N-representability conditions beyond T1 and T2: H₆²⁺ as a pentagonal pyramid with edges of 1.90 Å

H₆²⁺, as a pentagonal pyramid (apex last) with edges of 1.90 Å. We keep all 4 electrons, in 6 delocalized ROHF/cc-pVDZ orbitals of the triplet, named by their main parts. Filled in the mean field: 1 = s(H1) + s(H2) + s(H3) + s(H4) + s(H5) + s(H6). Half filled: 2 = s(H1) + s(H2) − s(H4) − s(H5), 3 = s(H1) − s(H3) + s(H5). Empty: 4 = s(H6), 5 = s(H2) − s(H3) + s(H4), 6 = s(H1) − s(H2) + s(H4) − s(H5).

H = Σ h_pq E_pq + ½ Σ (pq|rs)(E_pq E_rs − δ_qr E_ps), where E_pq = a_p†a_q + b_p†b_q, and a and b annihilate up and down electrons. Our bounds are for this finite model, defined by these rounded integrals, with h_pq = h_qp, (pq|rs) = (qp|rs) = (rs|pq) and all others zero. All energies are in millihartree.
h11 = −1922, h22 = −1695, h33 = −1695, h44 = −1679, h55 = −1534, h66 = −1534, h14 = −78
(11|11) = 351, (11|22) = 302, (11|33) = 302, (11|44) = 379, (11|55) = 300, (11|66) = 300, (22|22) = 340, (22|33) = 273, (22|44) = 286, (22|55) = 315, (22|66) = 314, (33|33) = 340, (33|44) = 287, (33|55) = 315, (33|66) = 314, (44|44) = 480, (44|55) = 283, (44|66) = 283, (55|55) = 395, (55|66) = 264, (66|66) = 395
(12|12) = 76, (13|13) = 76, (14|14) = 100, (15|15) = 42, (16|16) = 42, (23|23) = 33, (24|24) = 39, (25|25) = 91, (26|26) = 91, (34|34) = 40, (35|35) = 91, (36|36) = 91, (45|45) = 32, (46|46) = 32, (56|56) = 66
(11|14) = 56, (22|14) = −14, (22|15) = 37, (22|26) = −31, (22|35) = −31, (22|45) = −31, (33|14) = −14, (33|15) = −37, (33|26) = 31, (33|35) = 31, (33|45) = 31, (44|14) = 129, (55|13) = −66, (55|14) = −24, (55|26) = −61, (55|34) = 49, (55|35) = 61, (66|13) = 66, (66|14) = −24, (66|26) = 61, (66|34) = −49, (66|35) = −61
(12|24) = −50, (12|25) = 63, (12|36) = 63, (12|56) = −66, (13|26) = 63, (13|34) = −50, (13|35) = −63, (15|26) = −37, (15|35) = −37, (15|45) = −36, (16|23) = 37, (16|25) = −37, (16|36) = 37, (16|46) = −36, (23|25) = −31, (23|36) = 31, (23|46) = −31, (24|25) = −46, (24|36) = −46, (24|56) = 49, (25|36) = 22, (25|46) = 33, (25|56) = −61, (26|34) = −46, (26|35) = −22, (26|45) = 33, (34|35) = 46, (35|45) = 33, (36|46) = −33, (36|56) = −61

We want a narrow window on the energy E of the lowest triplet. What should we reach for if even the three-index conditions T1 and T2 aren't enough? The variational 2-RDM (two-electron reduced density matrix) lower bound, or bootstrap, is a semidefinite program. Its unknowns are the one- and two-body moments (expectation values), and it minimizes ⟨H⟩ under conditions that the true state meets. The moments that it finds, the minimizer, need not be those of any state. They can be taken real, and averaged over spin rotations and the changes of orbitals' signs that leave H unchanged. For an open shell, averaging over rotations makes the program smaller but the bound weaker. We start with the sum rules ⟨N⟩ = 4, ⟨E_pq N⟩ = 4⟨E_pq⟩ and ⟨S²⟩ = 2, and with ⟨O†O⟩ ≥ 0 for every O that removes two electrons (the P condition), adds two (Q) or moves one (G). Once we have added the three-index conditions, we set a target for the gap. At each step we try several further conditions, and keep the cheapest that meets the target, or else the cheapest that gains at least two thirds as much as the best.

For orbital 1, say, n1 = E11, S1 is its spin, and z1 and s1 project on zero and single occupation. A configuration lists the number of electrons in each orbital. The upper bound comes from a trial state, here the lowest triplet eigenvector, at −5671.234. Its main configurations, with their weights rounded down, are 211000 85.8%, 111100 5.7%, 011200 2.5%, 111010 1.8%, 120001 0.92%, 102001 0.92%. Numbers are computed in floating point unless they are called proved. Proved bounds are rounded outwards. Unproved energies and gains can be off by 1 in their last digit, as we round them so that they add up. Working uses the printed numbers, an expectation value given without working uses the unrounded moments, and a 0 may be a small number rounded.

P, Q and G give −5686.418, which leaves a gap of 15.184. We show a few of the moments, rounded, in units of 10⁻³. We mostly pick ones that differ a lot from the trial state's.
moment | meaning | trial state | minimizer
z1 | orbital 1 empty | 32 | 60
S1·S4 | spin correlation of orbital 1 and s(H6) | 15 | 4
S2·S4 | spin correlation of orbital 2 and s(H6) | −17 | 0
S2·S6 | spin correlation of orbital 2 and orbital 6 | 0 | −10
S3·S4 | spin correlation of orbital 3 and s(H6) | −17 | 0
S3·S6 | spin correlation of orbital 3 and orbital 6 | 0 | −10
E41² | a pair from orbital 1 to s(H6) | −299 | −389
Against the trial state, the minimizer changes the terms of H that move no electrons by +10.84. Among the others, it saves most on moving a pair from orbital 1 to s(H6) (−8.97), then an electron from orbital 1 to orbital 5 (−7.24), then two electrons from orbitals 2 and 3 to orbitals 5 and 6 (−4.72).

Erdahl's T1 condition is ⟨O†O + OO†⟩ ≥ 0 for any sum O of products of three annihilators. The three-body terms cancel. T2 is like T1, but for products of a creator followed by two annihilators. The negative eigenvalues of the whole T1 matrix, over spin orbitals, add up to −162 in those units, with most weight on products of the orbitals 134 (11%), 124 (11%), 235 (10%) and 336 (8%). Those of T2 add up to −1101, led by 4†24 (3%), 4†34 (3%), 3†12 (3%) and 2†13 (3%).

T2′ extends T2 by letting each of its two squares add its own single annihilators, on any of the same orbitals, to O.
Adding all of T1, which costs 2695, leaves 11.232. Adding all of T2′ as well, which costs 30201, leaves 1.870.

Step 1. Together they give −5673.104, which leaves a gap of 1.870. We set a target of 0.1. The unit is now 10⁻⁴.
moment | meaning | trial state | minimizer
n5 | electrons in orbital 5 | 390 | 456
n6 | electrons in orbital 6 | 393 | 458
s2 | orbital 2 singly occupied | 9705 | 9649
s3 | orbital 3 singly occupied | 9704 | 9648
E31E62 | electrons from orbital 1 to orbital 3 and from orbital 2 to orbital 6 | −960 | −1039
Against the trial state, the minimizer changes the terms of H that move no electrons by +3.78. Among the others, it saves most on moving an electron from orbital 1 to orbital 5 (−2.37), then two electrons from orbitals 1 and 2 to orbitals 3 and 6 (−1.19), then two electrons from orbitals 1 and 3 to orbitals 2 and 6 (−1.18).

We can ask that a few orbitals have a positive reduced density matrix, with only the electron numbers and spins that the other orbitals can complete. Its higher moments are new unknowns, shared with any other condition on those orbitals. Three-positivity is ⟨O†O⟩ ≥ 0 for every O with terms of degree one and three, with the three-body moments as new unknowns.
A condition's cost is its number of Lagrange multipliers: one for an equation or inequality, and r(r + 1)/2 for each spin block with r rows, which makes 2034 for P, Q and G. Its least eigenvalue is that of its matrix at the current minimizer, in the moments' units, with a row for each distinct product of operators. Its gain is the rise in the bound when we add it and solve again. A density matrix has a row for each allowed state. Higher moments are chosen to make the least eigenvalue as large as possible, even where kept conditions share them.
To search for good orbitals for a type and size of condition, we find its least eigenvalue on up to 20 sets, and try those where it is lowest.
condition | cost | least eigenvalue | gain
density matrix of {1,4,5} | 77 | −0.01 | 0.001
density matrix of {1,2,3,5} | 426 | −0.71 | 0.077
density matrix of {1,2,3,6} | 426 | −0.73 | 0.078
density matrix of {2,3,5,6} | 426 | −0.49 | 0.114
density matrices of all triples | 1540 | −0.01 | 0.001
three-positivity on {1,4,5,6} | 5732 | −0.78 | 0.006
three-positivity on {1,2,3,4,5} | 21330 | −2.3 | 0.060
three-positivity on {1,2,3,5,6} | 21330 | −11 | 0.606
We keep three-positivity on {1,2,3,5,6}, and the gap falls to 1.264.

Step 2.
moment | meaning | trial state | minimizer
s3 | orbital 3 singly occupied | 9704 | 9656
S1·S2 | spin correlation of orbital 1 and orbital 2 | −114 | −78
S1·S3 | spin correlation of orbital 1 and orbital 3 | −112 | −75
E51 | an electron from orbital 1 to orbital 5 | 1 | 0
E31E62 | electrons from orbital 1 to orbital 3 and from orbital 2 to orbital 6 | −960 | −999

The Brillouin conditions are ⟨[H, E_pq]⟩ = 0, which holds in any eigenstate.
condition | cost | least eigenvalue | gain
Brillouin conditions | 15 | – | 0.000
density matrix of {1,4,5} | 77 | −0.02 | 0.005
density matrix of {1,2,4,5} | 426 | −0.44 | 0.068
density matrix of {1,3,4,5} | 426 | −0.62 | 0.132
density matrix of {1,4,5,6} | 426 | −0.22 | 0.087
density matrix of {2,3,5,6} | 426 | 0.12 | 0.067
three-positivity on {1,4,5,6} | 5732 | −2.1 | 0.029
three-positivity on {1,2,4,5,6} | 21330 | −2.5 | 0.123
three-positivity on {1,3,4,5,6} | 21330 | −2.5 | 0.149
The last addition has raised the gain of three-positivity on {1,4,5,6} from 0.006 to 0.029. We keep the density matrix of {1,3,4,5}, and the gap falls to 1.132.

Step 3.
moment | meaning | trial state | minimizer
s3 | orbital 3 singly occupied | 9704 | 9663
S1·S2 | spin correlation of orbital 1 and orbital 2 | −114 | −85
S4·S6 | spin correlation of s(H6) and orbital 6 | −11 | −25
E51 | an electron from orbital 1 to orbital 5 | 1 | 2
E31E62 | electrons from orbital 1 to orbital 3 and from orbital 2 to orbital 6 | −960 | −1010

condition | cost | least eigenvalue | gain
density matrix of {1,2,4} | 77 | 0.01 | 0.002
density matrix of {1,2,3,5} | 426 | −0.18 | 0.177
density matrix of {1,2,3,6} | 426 | −0.43 | 0.195
density matrix of {1,2,4,5} | 426 | −0.39 | 0.126
three-positivity on {1,4,5,6} | 5732 | −0.26 | 0.026
three-positivity on {1,2,3,4,6} | 21330 | −0.79 | 0.088
three-positivity on {1,2,4,5,6} | 21330 | −0.83 | 0.118
three-positivity on {1,3,4,5,6} | 21330 | −0.56 | 0.092
The last addition has raised the gain of the density matrix of {1,2,4,5} from 0.068 to 0.126. We keep the density matrix of {1,2,3,6}, and the gap falls to 0.937.

Step 4.
moment | meaning | trial state | minimizer
s2 | orbital 2 singly occupied | 9705 | 9667
S1·S2 | spin correlation of orbital 1 and orbital 2 | −114 | −84
S4·S6 | spin correlation of s(H6) and orbital 6 | −11 | −25
E51 | an electron from orbital 1 to orbital 5 | 1 | 5
E21E63 | electrons from orbital 1 to orbital 2 and from orbital 3 to orbital 6 | −960 | −991
Against the trial state, the minimizer changes the terms of H that move no electrons by +1.90. Among the others, it saves most on moving an electron from orbital 1 to orbital 5 (−1.06), then two electrons from orbitals 1 and 3 to orbitals 2 and 6 (−0.43), then two electrons from orbitals 1 and 2 to orbitals 3 and 6 (−0.42).

condition | cost | least eigenvalue | gain
density matrix of {1,2,4} | 77 | 0.01 | 0.000
density matrix of {1,2,3,4} | 426 | −0.04 | 0.023
density matrix of {1,2,3,5} | 426 | −0.04 | 0.092
density matrix of {1,2,4,5} | 426 | −0.29 | 0.113
density matrix of {1,4,5,6} | 426 | −0.06 | 0.094
three-positivity on {1,2,4,5} | 5732 | 0.03 | 0.000
three-positivity on {1,2,3,4,6} | 21330 | −0.73 | 0.080
three-positivity on {1,2,4,5,6} | 21330 | −0.55 | 0.101
We keep the density matrix of {1,2,4,5}, and the gap falls to 0.824.

We stop here, at our limit of four steps.

These four additions cost 22608, and fall short of the target. Leaving out each addition in turn would lose 0.913, 0.215, 0.182 and 0.113. With our additions but without T2′, the gap would be 1.583. For the member of the multiplet with Sz = S, which S₊ annihilates, instead of the average over rotations, P, Q, G, T1 and T2′ alone would leave 0.000.

For the member of the multiplet with Sz = S, which S₊ annihilates, instead of the average over rotations, P, Q and G alone would cost 5772 and leave an energy gap of 3.934.

For the conditions that we kept, the Lagrange multipliers write H as a constant plus terms with nonnegative expectation values (a sum-of-squares certificate, too long to print). Rounding them and the trial state, checking in exact arithmetic and rounding the result outwards proves −5672.058 ≤ E ≤ −5671.233.
Evaluating the certificate in the trial state shows where the remaining gap is, rounded so as to add up: 0.069 in P, 0.404 in all of T2′, 0.205 in three-positivity on {1,2,3,5,6}, 0.072 in the density matrix of {1,3,4,5}, 0.026 in the density matrix of {1,2,3,6} and 0.048 in the density matrix of {1,2,4,5}. The other conditions have under 0.001 each.